CH₃⁸⁺ as an irregular planar cluster: a lower bound from the local energy, built term by term

An electron moves around these fixed nuclei, with positions (x, y, z) in bohr:
  1: charge 6 at (0, 0.01, 0)
  2: charge 1 at (0.07, −0.63, 0)
  3: charge 1 at (−0.51, −0.41, 0)
  4: charge 1 at (0.67, −0.37, 0)
E is the ground-state energy. In atomic units, without the constant repulsion between the nuclei, H = −∇²/2 + V, where V is the sum over the nuclei of −(charge)/(distance from the nucleus). Write Δ for ∇².
A variational calculation with many Gaussians gives E ≈ −22.399 (computed). The task is to prove a lower bound without a basis set.

Terms that are alike share a coefficient, and are written as sums:
  Σ is over all the nuclei
  Σ_A is over nucleus 1
  Σ_B is over nucleus 2
  Σ_C is over nucleus 3
  Σ_D is over nucleus 4
  Σ_K is over the pair (2, 3), 0.62 apart
  Σ_L is over the pair (1, 2), 0.64 apart
  Σ_M is over the pair (1, 3), 0.66 apart
  Σ_O is over the pair (1, 4), 0.77 apart
Inside a sum, a is the electron's distance from the first nucleus and b from the second. So |∇a| = 1 and Δa = 2/a, and c = ∇a·∇b is the cosine of the angle between the directions to the two nuclei. Also r² = x² + y² + z².

The local energy of φ = exp(−S) is
  W = Hφ/φ = V + ΔS/2 − |∇S|²/2.
For any state ψ, integration by parts gives ⟨ψ|H − W|ψ⟩ = ∫|∇ψ − ψ∇φ/φ|²/2 ≥ 0, so E ≥ inf W (Barta's inequality). Here S must be finite inside the region. It may have cusps, but no kink across a surface, which would add a delta function to W. W is concave in the coefficients of S, so optimizing them is a convex problem with one constraint for each configuration, and only a few constraints are active. Adding a multiple of f to S changes W at the rate Δf/2 − ∇S·∇f. It can raise the best bound by at most its coefficient times the sum of these rates, weighted by the active constraints' Lagrange multipliers. Limits are for ε → 0⁺. Where W diverges, the constraint is that its leading coefficient is not negative, and the rates are those of that coefficient. The rates use the printed coefficients. Multipliers and optimized values are only computed. The multipliers add up to 1, apart from those where W diverges, and negligible ones are left out. “Proved” means that W ≥ the bound was verified for all configurations by interval arithmetic on boxes, with 1/r as a coordinate far away, and with each pole bounded through its coefficient. Proved bounds are rounded down, and the gaps and their percentages come from the bounds and E as printed.

Start with S = α Σ_A(a) + β Σ_B(a) + γ Σ_C(a) + δ Σ_D(a), a product of orbitals on all the nuclei. W's poles at the nuclei must not be negative, so α ≥ 6, β ≥ 1, γ ≥ 1 and δ ≥ 1. But far away all the ∇a are parallel, so |∇S|² tends to at least 81, and the best bound is only −81/2. S needs each cusp only near its own nucleus.

Each new term comes from a scan of simple ones, with additive constants sized from the variational calculation. Every candidate in turn is added, with all the coefficients roughly optimized, and one is picked by how close its bound comes to the computed E, with a penalty for a long formula. The other candidates shown are sampled afterwards, favouring those that gain, but leaving out any that beat it or nearly tie. Pairs of the candidates shown are tried too, though some may be skipped. A pair is kept only if it looks clearly better than those tried that include the term picked and have no tiny coefficient. The search also tries dropping a term that it added earlier. These tries are reported only when they are adopted.

Round 1. About 400 candidates are tried for a term ηf, including these:
  f = Σ_M((a − b)²/(a + b)²), Δf = Σ_M(4(a − b)/(a(a + b)²) − 4(a − b)/(b(a + b)²) + 4(1 − c)/(a + b)² − 4(a − b)²/(a(a + b)³) − 4(a − b)²/(b(a + b)³) + 12(1 + c)(a − b)²/(a + b)⁴).
  f = ln(2 Σ_A(exp(−5a)) + Σ_B(exp(−5a)) + Σ_C(exp(−5a)) + Σ_D(exp(−5a))).
  f = Σ_L(ab/(a + b)), Δf = Σ_L(2a/(b(a + b)) + 2b/(a(a + b)) + 2c/(a + b) − 2a(2 + c)/(a + b)² − 2b(2 + c)/(a + b)² + 4ab(1 + c)/(a + b)³).
  f = Σ_D(ln(0.5 + a)), Δf = Σ_D(2/(a(0.5 + a)) − 1/(0.5 + a)²).
With all the coefficients optimized again:
  f | best η | bound
  Σ_M((a − b)²/(a + b)²) | −0.20 | −34.07
  ln(2 Σ_A(exp(−5a)) + Σ_B(exp(−5a)) + Σ_C(exp(−5a)) + Σ_D(exp(−5a))) | −0.23 | −22.74
  Σ_L(ab/(a + b)) | 2.1 | −24.93
  Σ_D(ln(0.5 + a)) | 0.20 | −37.87
Keep ln(2 Σ_A(exp(−5a)) + Σ_B(exp(−5a)) + Σ_C(exp(−5a)) + Σ_D(exp(−5a))), so that S = α Σ_A(a) + β Σ_B(a) + γ Σ_C(a) + δ Σ_D(a) + η ln(2 Σ_A(exp(−5a)) + Σ_B(exp(−5a)) + Σ_C(exp(−5a)) + Σ_D(exp(−5a))).
With η = −0.23, δ = 0.02, γ = 0.033, β = 0.1 and α = 4.93, E ≥ −22.76 is proved, which leaves a gap of 0.36 to the computed E.
At the optimum, the active constraints are:
  (1) (−0.09, −0.13, 0.19), 0.25 from nucleus 1: multiplier 0.42
  (2) (−0.01, 0.1, 0), 0.091 from nucleus 1: multiplier 0.31
  (3) (0.19, −0.09, 0.13), 0.25 from nucleus 1: multiplier 0.22
  (4) (0.09, −0.78, 0), 0.15 from nucleus 2: multiplier 0.05

Round 2. About 390 candidates are tried for a term ζf, including these:
  f = ln(Σ(exp(−8a))), for which, with m for the sum, ∇m = Σ((−8 exp(−8a))∇a), Δm = Σ((64 − 16/a) exp(−8a)) and Δf = Δm/m − |∇m|²/m².
  f = Σ_A(ln(0.1 + a²)), Δf = Σ_A(6/(0.1 + a²) − 4a²/(0.1 + a²)²).
  f = Σ_O((a − b)²), Δf = Σ_O(12 − 4a/b − 4b/a − 4c).
  f = ln(0.5 Σ_A(exp(−8a)) + Σ_B(exp(−8a)) + Σ_C(exp(−8a)) + Σ_D(exp(−8a))).
  f = Σ_L(ln(a² + b²)), Δf = Σ_L(12/(a² + b²) − 4a²/(a² + b²)² − 4b²/(a² + b²)² − 8abc/(a² + b²)²).
  f = ln(Σ(exp(−5a))), for which, with m for the sum, ∇m = Σ((−5 exp(−5a))∇a), Δm = Σ((25 − 10/a) exp(−5a)) and Δf = Δm/m − |∇m|²/m².
The rates are left out, because not all their weighted sums are reliable.
With all the coefficients optimized again:
  f | best ζ | bound
  ln(Σ(exp(−8a))) | 0.036 | −22.72
  Σ_A(ln(0.1 + a²)) | 0.0080 | −22.74
  Σ_O((a − b)²) | no gain (meaning under about 1% of what is left to gain)
  ln(0.5 Σ_A(exp(−8a)) + Σ_B(exp(−8a)) + Σ_C(exp(−8a)) + Σ_D(exp(−8a))) | 0.040 | −22.65
  Σ_L(ln(a² + b²)) | −0.013 | −22.74
  ln(Σ(exp(−5a))) | no gain
Keep ln(0.5 Σ_A(exp(−8a)) + Σ_B(exp(−8a)) + Σ_C(exp(−8a)) + Σ_D(exp(−8a))), so that S = α Σ_A(a) + β Σ_B(a) + γ Σ_C(a) + δ Σ_D(a) + η ln(2 Σ_A(exp(−5a)) + Σ_B(exp(−5a)) + Σ_C(exp(−5a)) + Σ_D(exp(−5a))) + ζ ln(0.5 Σ_A(exp(−8a)) + Σ_B(exp(−8a)) + Σ_C(exp(−8a)) + Σ_D(exp(−8a))).
With ζ = 0.04, η = −0.31, δ = 0.006, γ = 0.015, β = 0.09 and α = 4.863, E ≥ −22.66 is proved, which leaves a gap of 0.26.
At the optimum, the active constraints are:
  (1) (0.07, −0.08, 0.19), 0.22 from nucleus 1: multiplier 0.46
  (2) (−0.014, 0.107, 0), 0.098 from nucleus 1: multiplier 0.31
  (3) (−0.23, −0.18, 0.06), 0.30 from nucleus 1: multiplier 0.13
  (4) (0.04, −0.27, 0.21), 0.35 from nucleus 1: multiplier 0.08
  (5) (0.09, −0.79, 0), 0.16 from nucleus 2: multiplier 0.02

Round 3. About 380 candidates are tried for a term κf, including these:
  f = y²/(0.05 + r²)², Δf = 2/(0.05 + r²)² − 28y²/(0.05 + r²)³ + 24r²y²/(0.05 + r²)⁴.
  f = Σ_L(ln(a + b)), Δf = Σ_L(2/(a(a + b)) + 2/(b(a + b)) − 2(1 + c)/(a + b)²).
  f = Σ_K(ab/(0.05 + a + b)), Δf = Σ_K(2a/(b(0.05 + a + b)) + 2b/(a(0.05 + a + b)) + 2c/(0.05 + a + b) − 2a(2 + c)/(0.05 + a + b)² − 2b(2 + c)/(0.05 + a + b)² + 4ab(1 + c)/(0.05 + a + b)³).
  f = Σ_O((a − b)³), Δf = Σ_O(−6a²/b + 30a + 6b²/a − 30b − 12ac + 12bc).
  f = y²/(0.01 + r²)², Δf = 2/(0.01 + r²)² − 28y²/(0.01 + r²)³ + 24r²y²/(0.01 + r²)⁴.
With all the coefficients optimized again:
  f | rates at (1), (2), (3), (4), (5) | weighted sum | best κ | bound
  y²/(0.05 + r²)² | 48, −520, −5.7, −12, 14 | −140 | −0.000040 | −22.641
  Σ_L(ln(a + b)) | −0.50, −3.8, −1.5, 0.94, −7.1 | −1.7 | −0.077 | −22.544
  Σ_K(ab/(0.05 + a + b)) | 0.336, −1.91, 2.61, 1.27, −0.560 | −0.0078 | no gain
  Σ_O((a − b)³) | −6.06, 10.0, −1.08, −3.33, 0.193 | −0.091 | no gain
  y²/(0.01 + r²)² | 230, −6200, 95, 86, 20 | −1800 | −0.0000038 | −22.640
Keep Σ_L(ln(a + b)), so that S = α Σ_A(a) + β Σ_B(a) + γ Σ_C(a) + δ Σ_D(a) + η ln(2 Σ_A(exp(−5a)) + Σ_B(exp(−5a)) + Σ_C(exp(−5a)) + Σ_D(exp(−5a))) + ζ ln(0.5 Σ_A(exp(−8a)) + Σ_B(exp(−8a)) + Σ_C(exp(−8a)) + Σ_D(exp(−8a))) + κ Σ_L(ln(a + b)).
With κ = −0.076, ζ = 0.04, η = −0.31, δ = 0, γ = 0.011, β = 0.208 and α = 4.953, E ≥ −22.549 is proved, which leaves a gap of 0.15.

So far, S = 4.953 Σ_A(a) + 0.208 Σ_B(a) + 0.011 Σ_C(a) − 0.31 ln(2 Σ_A(exp(−5a)) + Σ_B(exp(−5a)) + Σ_C(exp(−5a)) + Σ_D(exp(−5a))) + 0.04 ln(0.5 Σ_A(exp(−8a)) + Σ_B(exp(−8a)) + Σ_C(exp(−8a)) + Σ_D(exp(−8a))) − 0.076 Σ_L(ln(a + b))
gives E ≥ −22.549. The gap is 0.67% of the binding energy, −E.

The search went further. Those steps are left out, as each gained little or was not proved, but they did lead to a better bound. The best one proved is E ≥ −22.532, which leaves a gap of 0.13, and comes from
  S = 4.93 Σ_A(a) + 0.187 Σ_B(a) + 0.021 Σ_C(a) + 0.01 Σ_D(a) − 0.321 ln(2 Σ_A(exp(−5a)) + Σ_B(exp(−5a)) + Σ_C(exp(−5a)) + Σ_D(exp(−5a))) + 0.043 ln(0.5 Σ_A(exp(−8a)) + Σ_B(exp(−8a)) + Σ_C(exp(−8a)) + Σ_D(exp(−8a))) − 0.08 Σ_L(ln(a + b)) − 0.0013 Σ_L(1/(a² + b²)).